Nucleation of superconductivity at a surface in a stepped magnetic field

The linearized Ginzburg–Landau operator H = −∂²/∂x² + (−i∂/∂y − A(x))² + V(x) acts in the continuum half-plane, with ∂ψ/∂x = 0 at x = 0. The field B = A′ is 2 for 0 < x < 1.5, 1 for 1.5 < x < 2.5 and 1 for x > 2.5, and A(0) = 0. V is −0.5 for 1.5 < x < 2.5, and otherwise 0. Enclose E, the bottom of the spectrum.

Bounds are rounded outwards (lower ones down, upper ones up), and the least values of G and the parabolas' minima are rounded down. Gaps come from the printed numbers.

Here A = 2x, x + 1.5 and x + 1.5 in turn. For ψ = e^(iky)f(x), the potential for f is (A − k)² + V, with lowest level E(k).

From above, take f = −5 + 6x − x² on 1 < x < 5, and 0 elsewhere.
x | ∫f² | ∫f′² | ∫Af² | ∫A²f²
1 to 1.5 | 263/480 | 37/6 | 1441/960 | 13889/3360
1.5 to 2.5 | 2123/240 | 13/3 | 15317/480 | 194441/1680
2.5 to 5 | 2375/96 | 65/6 | 15375/128 | 1587125/2688
The best k is ⟨A⟩ ≈ 4.49791, with energy 0.6250 + 20.8102 − 20.2312 − 0.1296 (the last from V), so E ≤ 1.075.

At k = 3.9, for any continuous F, expanding ∫(f′ + Ff)² ≥ 0 bounds E(k) by the least of G = F′ − F² + (A − 3.9)² + V.
x | F | G | least
0 to 0.25 | −7.36x | 7.85 − 15.6x − 50.1696x² | 0.814
0.25 to 0.5 | −1.32 − 2.08x | 11.3876 − 21.0912x − 0.3264x² | 0.760
0.5 to 0.75 | −2.5 + 0.28x | 9.24 − 14.2x + 3.9216x² | 0.795
0.75 to 1 | −3.16 + 1.16x | 6.3844 − 8.2688x + 2.6544x² | 0.770
1 to 1.25 | −3.48 + 1.48x | 4.5796 − 5.2992x + 1.8096x² | 0.783
1.25 to 1.5 | −3.53 + 1.52x | 4.2691 − 4.8688x + 1.6896x² | 0.761
1.5 to 1.75 | −4.31 + 2.04x | −11.2761 + 12.7848x − 3.1616x² | 0.787
1.75 to 2 | −3.19 + 1.4x | −3.5161 + 4.132x − 0.96x² | 0.774
2 to 2.25 | −2.95 + 1.28x | −2.1625 + 2.752x − 0.6384x² | 0.787
2.25 to 2.5 | −3.04 + 1.32x | −2.6616 + 3.2256x − 0.7424x² | 0.762
2.5 to 2.75 | −1.94 + 0.88x | 2.8764 − 1.3856x + 0.2256x² | 0.772
2.75 to 3 | −1.94 + 0.88x | 2.8764 − 1.3856x + 0.2256x² | 0.750
3 to 3.25 | −2.06 + 0.92x | 2.4364 − 1.0096x + 0.1536x² | 0.777
3.25 to 3.5 | −2.06 + 0.92x | 2.4364 − 1.0096x + 0.1536x² | 0.777
above 3.5 | −1.99 + 0.9x | 2.6999 − 1.218x + 0.19x² | 0.764
The boundary term has the right sign, as F(0) = 0 ≥ 0, so E(3.9) ≥ 0.750, against an uncertified estimate of 0.838.

Outside −2.5 ≤ k ≤ 6.5, |A − k| ≥ 2.5 for 0 ≤ x ≤ 2.5. Any zero of A − k then has 2.5 magnetic lengths of uniform field on each side. Cut out with Neumann ends, that oscillator starts above 0.98|B|, and the potential is higher everywhere else, so E(k) ≥ 0.98. In between, E(k) − k² is a minimum of functions linear in k, so it's concave and lies above its chords. Fine step potentials bound E(k) at each node:
k | E(k) ≥ | parabola below E back to the last node (rounded) | its minimum
−2.5 | 11.553 | – | –
1 | 1.158 | k² − 1.4700k + 1.6280 | 1.087 at 0.74
2 | 1.313 | k² − 2.8450k + 3.0030 | 0.979 at 1.42
3 | 1.049 | k² − 5.2640k + 7.8410 | 0.913 at 2.63
3.6 | 0.861 | k² − 6.9133k + 12.7890 | 0.840 at 3.46
3.79 | 0.841 | k² − 7.4953k + 14.8839 | 0.839 at 3.75
3.9 | 0.837 | k² − 7.7264k + 15.7598 | 0.835 at 3.86
3.98 | 0.838 | k² − 7.8675k + 16.3103 | 0.835 at 3.934
4.1 | 0.845 | k² − 8.02167k + 16.92383 | 0.837 at 4.01
4.3 | 0.865 | k² − 8.3000k + 18.0650 | 0.842 at 4.15
4.8 | 0.937 | k² − 8.9560k + 20.8858 | 0.833 at 4.48
5.2 | 0.976 | k² − 9.9025k + 25.4290 | 0.914 at 4.95
5.6 | 0.993 | k² − 10.7575k + 29.8750 | 0.944 at 5.38
6 | 0.998 | k² − 11.5875k + 34.5230 | 0.955 at 5.79
6.5 | 0.999 | k² − 12.4980k + 39.9860 | 0.935 at 6.25
The weakest stretch, 4.3 to 4.8, gives E ≥ 0.833.

Finite elements at k = 3.911 give E ≤ 0.83776. Adding nodes where the bound is weakest, with each E(k) bounded to five places:
nodes | weakest k | lower | gap/max abs(B) | seconds
2 | 2.59 | −15 | 7.9 | 0.5
4 | 4.76 | −2.1 | 1.5 | 0.8
7 | 5.63 | 0.24 | 0.30 | 1
11 | 5.16 | 0.804 | 0.017 | 2
16 | 3.86 | 0.8361 | 8.3e-4 | 3
21 | 4.01 | 0.83762 | 7.0e-5 | 3
With 21 nodes, the parabolas stay above the unrounded upper bound outside [3.86, 3.95] and [3.98, 4.1], so any minimizing k lies there.

At k = 3.911, ⟨x⟩ ≈ 2.43, ⟨(A − k)²⟩ ≈ 0.469 and E″ ≈ 0.45, and the regions hold 0.0679, 0.4921 and 0.4400 of the state (uncertified). The band dips at least 0.162 below the bulk Landau level 1.